Frustrating spins 1 and 5/2 on a tetrahedron with a dangling site

Sites 1, 2, 3, 4 have spin s = 5/2; site 5 has spin s = 1. H = Σ J Sᵢ·Sⱼ over 7 bonds:
J = 3 on 4–5
J = 1 on 1–2, 1–3, 2–4, 3–4
J = x on 1–4, 2–3
As x rises from 0, bound the first point x* at which the ground state's total spin changes.

Bounds are rounded outwards (lower ones down, upper ones up), and the intercepts and slopes of the states' lines are rounded up. Percentages come from the printed bounds.

Write H = A + xB. For x ≤ 0, Lieb–Mattis applies to the sublattices {1,4} and {2,3,5}, of spins 2×5/2 = 5 and 2×5/2 + 1 = 6, so S = 1. Let E be the lowest energy with S = 1, and F that of the other 11 sectors. Certified diagonalization (<0.1 s) gives, at x = 0:
S | multiplets | energy ≥ | slope ⟨B⟩ ≤
0 | 15 | −33.893 | 7.136
1 | 42 | −38.768 | 12.190
2 | 60 | −36.717 | 12.105
3 | 69 | −33.633 | 11.985
4 | 69 | −29.506 | 11.836
The 7 sectors left out have energy ≥ −24.323.

Split B into solvable pieces:
  S₁·S₄ ≥ −(5/2)×(5/2 + 1) = −8.75
  S₂·S₃ ≥ −(5/2)×(5/2 + 1) = −8.75
So B ≥ −8.75 − 8.75 = −17.5. By Weyl, F ≥ −36.717 − 17.5x while E's state at x = 0 gives E ≤ −38.767 + 12.19x, so x* ≥ 2.05/29.69 ≥ 0.0690.

E and F are concave, so they lie above their chords and below their states' lines ⟨A⟩ + x⟨B⟩. The spin holds while one of E's lines is under F's chords, and has changed once one of F's lines is under E's chords. A coarse scan first finds the spin changed at x = 1, so start there.
x = 1: E ≥ −26.762 with line −10.353 − 16.408x, and F ≥ −27.001 (S = 0) with line −11.899 − 15.1x.
  −38.767 + 12.19x minus F's chord is −2.05 at 0 and 0.424 at 1, so x* ≥ 1×2.05/2.474 ≥ 0.82.
  −11.899 − 15.1x minus E's chord is 26.869 at 0 and −0.237 at 1, so x* ≤ 1×26.869/27.106 ≤ 1.00.
x = 0.9: E ≥ −27.938 with line −38.558 + 11.802x, and F ≥ −27.656 (S = 0) with line −33.609 + 6.615x.
  [0, 0.9] is safe: at worst, at 0.9, −27.936 < −27.656.
  −38.558 + 11.802x minus F's chord is −0.2802 at 0.9 and 0.245 at 1, so x* ≥ 0.9 + 0.1×0.2802/0.5252 ≥ 0.9533.
  −33.609 + 6.615x minus E's chord is 0.2825 at 0.9 and −0.232 at 1, so x* ≤ 0.9 + 0.1×0.2825/0.5145 ≤ 0.9550.

So 0.9533 ≤ x* ≤ 0.9550. The width is 0.18% of the lower end, and Weyl's bound reached 7.2% of that end. To first order in x, S = 0 would cross at (−33.893 + 38.768)/(12.19 − 7.136) ≈ 0.965. Classical spins start to cant near 1.00. Further diagonalization finds a ground state with S = 0 at x = 0.957 and 1; S = 1 at x = 1.5, 2, 3, 5 and 10.